A stack of five layers of electrons

Fermions with the Coulomb interaction fill parallel planes, each with density 1/(πr_s²) and a neutralizing background in that plane, with no tunnelling. In Hartree units, we bound the ground-state energy per particle, ε, for d = 0.5, 1 and 2.

Layer | Height z | Charge | r_s | Flavours | Principal masses
1 | 0 | −1 | 0.8 | 1 | 0.5, 2
2 | d | −1 | 0.8 | 2 | 1, 4
3 | 2d | −1 | 1 | 2 | 2
4 | 3d | −1 | 0.8 | 1 | 1, 9
5 | 4d | −1 | 1 | 4 | 5

Bounds on ε are rounded outwards (lower ones down, upper ones up). Gaps and the trial's gain come from the printed numbers.

A layer with ν flavours has kinetic energy at least t = 1/(ν m r_s²), and its Fermi sea has the exchange energy −8/(3π√ν r_s), with m the masses' geometric mean and exchange reduced by the ellipse. From above, each layer is independently a sea, a polarized sea or a crystal (a polarized determinant of Gaussians on a triangular lattice). Let x be its share of the particles.

Layer | Share x | t | Exchange | Best state | Kinetic | Potential
1 | 25/107 | 1.5625 | −1.03 | sea | 1.5625 | −1.0300
2 | 25/107 | 0.3906 | −0.728 | sea | 0.3906 | −0.7283
3 | 16/107 | 0.2500 | −0.600 | sea | 0.2500 | −0.6002
4 | 25/107 | 0.5208 | −0.986 | sea | 0.5208 | −0.9861
5 | 16/107 | 0.0500 | −0.424 | crystal | 0.2519 | −0.9167
So Σxt = 0.6229 and ε ≤ −0.214.

From below (Onsager, Lieb–Narnhofer), smear each charge of layer i, and its background, over a ball of radius Rᵢ, and let zᵢⱼ be the layers' distances. By Newton's theorem that can only lower repulsion. The smeared energy is positive, once the self-energies 3x/(5R) are added. A sheet's potential is −2πn|z|, so unsmearing the backgrounds costs xᵢ⟨|zᵢⱼ + h − h′| − zᵢⱼ⟩/r_s,j² for each ordered pair of layers, h and h′ being heights in their balls. Within a layer that's 18xR/(35r_s²). For hollow shells 3/5 and 18/35 become 1/2 and 2/3.

d = 0.5 | 1 | 2 | 3 | 4 | 5
R | 0.69 | 0.64 | 0.66 | 0.67 | 0.77
R/r_s | 0.86 | 0.80 | 0.66 | 0.84 | 0.77
self-energy | 0.2032 | 0.2190 | 0.1359 | 0.2092 | 0.1165
own background | 0.1295 | 0.1202 | 0.0508 | 0.1258 | 0.0592
The overlap 1–2 (0.69 + 0.64 > 0.5) costs 0.0343, 4–5 (0.67 + 0.77 > 0.5) costs 0.0292, 3–4 (0.66 + 0.67 > 0.5) costs 0.0219, 2–3 (0.64 + 0.66 > 0.5) costs 0.0201 and 3–5 (0.66 + 0.77 > 1) costs 0.0005. The remaining overlaps 1–3 and 2–4 together cost 0.0007. So ε ≥ 0.6229 − 0.8838 − 0.4855 − 0.1067, which certifies −0.854.

d = 1 | 1 | 2 | 3 | 4 | 5
R | 0.82 | 0.79 | 0.89 | 0.79 | 0.95
R/r_s | 1.0 | 0.99 | 0.89 | 0.99 | 0.95
self-energy | 0.1710 | 0.1775 | 0.1008 | 0.1775 | 0.0944
own background | 0.1540 | 0.1483 | 0.0684 | 0.1483 | 0.0731
The overlap 4–5 (0.79 + 0.95 > 1) costs 0.0050, 1–2 (0.82 + 0.79 > 1) costs 0.0042, 2–3 (0.79 + 0.89 > 1) costs 0.0038 and 3–4 (0.89 + 0.79 > 1) costs 0.0038. So ε ≥ 0.6229 − 0.7212 − 0.5921 − 0.0168, which certifies −0.708.

d = 2 | 1 | 2 | 3 | 4 | 5
R | 0.86 | 0.86 | 1.08 | 0.86 | 1.08
R/r_s | 1.1 | 1.1 | 1.1 | 1.1 | 1.1
self-energy | 0.1630 | 0.1630 | 0.0831 | 0.1630 | 0.0831
own background | 0.1615 | 0.1615 | 0.0831 | 0.1615 | 0.0831
No two layers' balls overlap. So ε ≥ 0.6229 − 0.6552 − 0.6507, which certifies −0.683.

ε ≥ | d = 0.5 | d = 1 | d = 2
equal shells | −0.925 (R = 0.54) | −0.762 (R = 0.66) | −0.741 (R = 0.73)
unequal shells | −0.921 | −0.758 | −0.735
unequal balls | −0.854 | −0.708 | −0.683
best gap/0.837, the trial's gain over Σxt | 76% | 59% | 56%